Exactly solvable pieces for the SU(5) Heisenberg model on the octahedral lattice

SU(5) spins, each with five colours, sit on the infinite octahedral lattice (corner-sharing octahedra, as the anions of a cubic perovskite). Its 3D cell has three sites (A1 to A3), and A2(−1,0,0) is A2 shifted by (−1,0,0) cells. Each cell's twelve bonds are equivalent, with J = 1: A1–A2, A1–A2(−1,0,0), A1–A2(0,0,1), A1–A2(−1,0,1), A1–A3, A1–A3(−1,0,0), A1–A3(0,1,0), A1–A3(−1,1,0), A2–A3, A2–A3(0,1,0), A2–A3(0,0,−1), A2–A3(0,1,−1).
H = Σ J Pᵢⱼ counts each bond once, and Pᵢⱼ swaps two sites' colours. Bound the ground-state energy per site, e.

Decimal bounds are rounded outwards (lower ones down, upper ones up). Gaps and percentages come from the printed numbers.

Let p be the mean of ⟨P⟩ over the bonds. There are 4 bonds per site, so e = 4p. An operator inequality on a small piece, averaged over its symmetry copies, constrains p in any state. Minimizing e under such constraints gives a lower bound. A piece's sites are numbered as listed. The sum C of all swaps within a set equals Σ (column − row) over the boxes of its Young diagram, which has at most five rows, and subsets' diagrams combine by the Littlewood–Richardson rule. Diagrams are given by row lengths, in the order of the C terms.

Single bonds allow −1 ≤ p ≤ 1, so e ≥ −4, with the optimum p = −1.

Stars.
(a) On the eight-arm star {A1, A2, A3, A2(−1,0,0), A2(0,0,1), A3(−1,0,0), A3(0,1,0), A2(−1,0,1), A3(−1,1,0)}, P₁₂+P₁₃+P₁₄+P₁₅+P₁₆+P₁₇+P₁₈+P₁₉ = C(1…9) − C(2…9) has minimum −4, at [2⁴,1] [2⁴] (C = −12, −8), [3,2,2,1,1] [3,2,2,1] (C = −8, −4), [3,3,1³] [3,3,1,1] (C = −6, −2) and others, and next −3. Its eight bonds give 8p ≥ −4, which the last optimum's −8 violates.
By (a), e = (1/2)(8p) ≥ −2, now at p = −1/2.

Simplices gain nothing, as p = −1/2 still satisfies the one inequality kept for these pieces: 3p ≥ −3, from equal weights on the triangle {A1, A2, A3}.

Complete multipartite pieces.
(b) On the octahedron {A1, A1(1,0,0), A2, A2(0,0,1), A3, A3(0,1,0)}, P₁₃+P₁₄+P₁₅+P₁₆+P₂₃+P₂₄+P₂₅+P₂₆+P₃₅+P₃₆+P₄₅+P₄₆ = C(1…6) − C(5,6) − C(3,4) − C(1,2) has minimum −8, at [2,1⁴] [2] [1,1] [1,1] (C = −9, 1, −1, −1), up to swapping like groups of sites, and next −6, for example at [2,1⁴] [1,1] [1,1] [1,1] (C = −9, −1, −1, −1). Its twelve bonds give 12p ≥ −8, which the last optimum's −6 satisfies.
They gain nothing, as p = −1/2 still satisfies the one inequality kept for these pieces.

Pieces with weighted inner bonds gain nothing, as p = −1/2 still satisfies both inequalities kept for these pieces: −3p ≥ −3, from weights 1 (2–3) and −2 (1–2, 1–3) on the triangle {A1, A2, A3}; and 3p ≥ −3, from weights 2 (1–2, 1–3) and −1 (2–3) on the triangle {A1, A2, A3}.

Trial states give upper bounds.
A group of n sites, antisymmetrized in n colours, has P = −1 inside. Between groups of n and m sites with s colours in common, ⟨P⟩ = s/(nm).
Colour {A1, A1(−1,0,0), A2(−1,0,1), A3(−1,1,0)} with 1,2,3,4, {A2, A1(0,0,−1), A2(0,0,−1), A3(0,1,−1)} with 1,2,3,5 and {A3, A1(0,−1,0), A3(0,−1,0), A2(0,−1,1)} with 1,2,4,5, and repeat by (1,1,1), (1,1,−1) and (1,−1,1). Then p = (15 × (−1) + 33 × 3/16)/48 = −47/256, so e ≤ −47/64 < −0.7343.
Colour {A1, A2, A1(1,0,0), A2(0,0,1), A3(0,1,0)} with 1,2,3,4,5 and {A3, A1(0,−1,0), A3(0,−1,0), A2(0,−1,1)} with 1,2,3,4, and repeat by (1,1,−1), (1,0,1) and (0,1,1). Then p = (13 × (−1) + 20 × 1/5 + 3 × 1/4)/36 = −11/48, so e ≤ −11/12 < −0.9166.
Random colours have e = 4/5, and the second state gains 103/60 on that.

Each row keeps the pieces above it, except in the last column. Gaps run from the exact fractions above to the −11/12 of the second state, relative to that gain.
pieces added | inequalities kept for these pieces (the strongest for each left side) | e ≥ | gap | e ≥ from these and single bonds
single bonds | 2 | −4.0000 | 180% | −4.0000
stars | 1 | −2.0000 | 63% | −2.0000
simplices | 1 | −2.0000 | 63% | −4.0000
complete multipartite pieces | 1 | −2.0000 | 63% | −2.6667
pieces with weighted inner bonds | 2 | −2.0000 | 63% | −4.0000
The last column also rests on:
  for complete multipartite pieces, e = (1/3)(12p) ≥ −8/3

So −2.0000 ≤ e ≤ −0.9166.

With unweighted pieces alone, the bound depends on the number of colours as follows:
colours | inequalities that decide | e ≥
2 | 3p ≥ 0 (triangle) | 0
3 | 8p ≥ −2 (eight-arm star) | −1
4 | 8p ≥ −3 (eight-arm star) | −3/2
5 | 8p ≥ −4 (eight-arm star) | −2
6 | 8p ≥ −5 (eight-arm star) | −5/2
8 | 8p ≥ −7 (eight-arm star) | −7/2